16 s and d bosons between the U(5), O(6) and SU(3) limits: the lowest L = 2 level

In the interacting boson model of a nucleus, 16 bosons occupy one s and five d states. With n_d the number of d bosons, d̃_m = (−1)^m d_(−m) and T_k = [d† × d̃] coupled to rank k,
H = 130 n_d − Q·Q, Q = d†s + s†d̃ − 0.4 (√7/2) T₂,
in units of the quadrupole strength. Bound E, the lowest energy with angular momentum L = 2.

After allowing for any numerical error, bounds are rounded outwards (lower ones down, upper ones up), and gaps come from the printed numbers. In the pair matrices, diagonal elements are rounded down, and the others away from zero.

Q = 0.6 Q′ + 0.4 Q″ mixes generators of O(6) and SU(3), so Q·Q = 0.6 Q′·Q′ + 0.4 Q″·Q″ − 0.42 T₂·T₂. In the labels σ of O(6) and τ of O(5), Q′·Q′ = σ(σ + 4) − τ(τ + 3), while Q″·Q″ = C/2 − 3L(L + 1)/8 with the SU(3) Casimir C = λ² + μ² + λμ + 3λ + 3μ, and T₂·T₂ = [4n_d(n_d + 5) − 4τ(τ + 3) + L(L + 1)]/14. So at L = 2, H = f − 0.6 σ(σ + 4) − 0.2 C, with f = 130.6 n_d + 0.12 n_d² + 0.48 τ(τ + 3) + 1.08, and E is at least the sum of the parts' minima. This L allows τ = 1, 2, 4, 5, 7, … with n_d = τ, τ + 2, …, and f is least at n_d = 1, τ = 1. With σ ≤ 16 and C ≤ 32·35 (at λ = 32, μ = 0), E ≥ 133.72 − 192 − 224 ≥ −282.28. The first two parts both conserve τ, and together are tridiagonal in n_d, since σ(σ + 4) = 16·20 − P†P with P = d̃·d̃ − s². At τ = 1 the diagonal is (67.72, 305.88, 554.6, 813.88, 1083.72, 1364.12, 1655.08, 1956.6) and the off-diagonal −0.6·(√2940, √5616, √7260, √7488, √6300, √4080, √1596), with no eigenvalue below 63.28. Next, τ = 2 has none below 179.92, τ = 4 none below 421.19 and τ = 5 none below 545.71, nor do the remaining τ. So E ≥ 63.28 − 224 ≥ −160.72.

H is also a sum over 120 pairs, once one-body terms are shared among 15 partners. On the pair states (s², d²) of spin 0, (sd, d²) of spin 2 and d² of spin 4, the pair Hamiltonian, rounded so that its lowest eigenvalues can only fall, is [−0.6667, −4.4722; −4.4722, 16.6026], [6.248, 1.4967; 1.4967, 17.2826] and 17.0026, with lowest eigenvalues ≥ −1.7562, 6.0485 and 17.0026. So E ≥ 120·(−1.7562) ≥ −210.75. Fixing ⟨L·L⟩ = 6 gives −126.35. That optimum is no state, since its unrounded moments give ⟨|d†s − s†d̃|²⟩ ≈ −36 and ⟨T₃·T₃⟩ ≈ −2.7.

Squares of one-body operators can't be negative, so they can be subtracted from H first, as can any multiple of L·L − 6, which vanishes in this sector. The best choice, rounded, is O₁†·O₁ + 1.93 (L·L − 6), with O₁ = −0.3 d†s + 2.4 s†d̃ + 0.2 (√7/2) T₂. The pair matrices become [−0.6302, −1.2522; −1.2522, 37.3978], [−0.6962, 0.711; 0.711, 26.6678] and −0.7022, with lowest eigenvalues ≥ −0.6714, −0.7147 and −0.7022. So E ≥ 120·(−0.7147) ≥ −85.77. Unrounded, the bound is −79.95. Reoptimized, it falls to −105.61 without the squares of rank 2, while any other one kind can be left out to these digits.

The lowest L = 2 states of the three symmetry limits, and diagonalization (885 states), give upper bounds. The relaxations' moments are uncertified.
source | bound on E | ⟨n_d⟩ | ⟨n_d²⟩ | ⟨Q·Q⟩
U(5) vibrator | ≤ 23.73 | 1.00 | 1.00 | 106.28
O(6) γ-soft rotor | ≤ 609.81 | 7.18 | 55.82 | 323.14
SU(3) rotor | ≤ 979.35 | 10.35 | 110.98 | 366.78
diagonalization | ≤ 9.76 | 1.13 | 1.53 | 137.14
with squares (20 ms) | ≥ −79.95 | 0.20 | 1.69 | 105.57
pairs and L·L (30 ms) | ≥ −126.35 | 0.51 | 8.20 | 192.95
So −79.95 ≤ E ≤ 9.76, with the lower bound from the unrounded squares, which aren't printed. Relative to the quadrupole energy 137.14, the gaps are 213% for the separate Casimirs, 124% for the tridiagonal bound, 99% for pairs with ⟨L·L⟩ fixed and 65% with squares. Those last two fix only the mean of L·L, and mixing 1/176 of the true L = 32 level into the L = 0 one meets that at the energy (1/176)·2040.32 + (175/176)·(−91.43) ≈ −79.32, which no positivity condition could exclude.

Two lower bounds and the upper bound, for even L up to 8:
L | tridiagonal | with squares | E ≤
0 | −275.72 | −91.50 | −91.43
2 | −160.72 | −79.95 | 9.76
4 | −41.56 | −52.91 | 115.49
6 | 81.73 | −10.38 | 225.73
8 | 209.07 | 47.62 | 340.43
E(2) − E(0) lies between 11.48 and 101.26, and the ratio [E(4) − E(0)]/[E(2) − E(0)] between 0.49 and 18.03.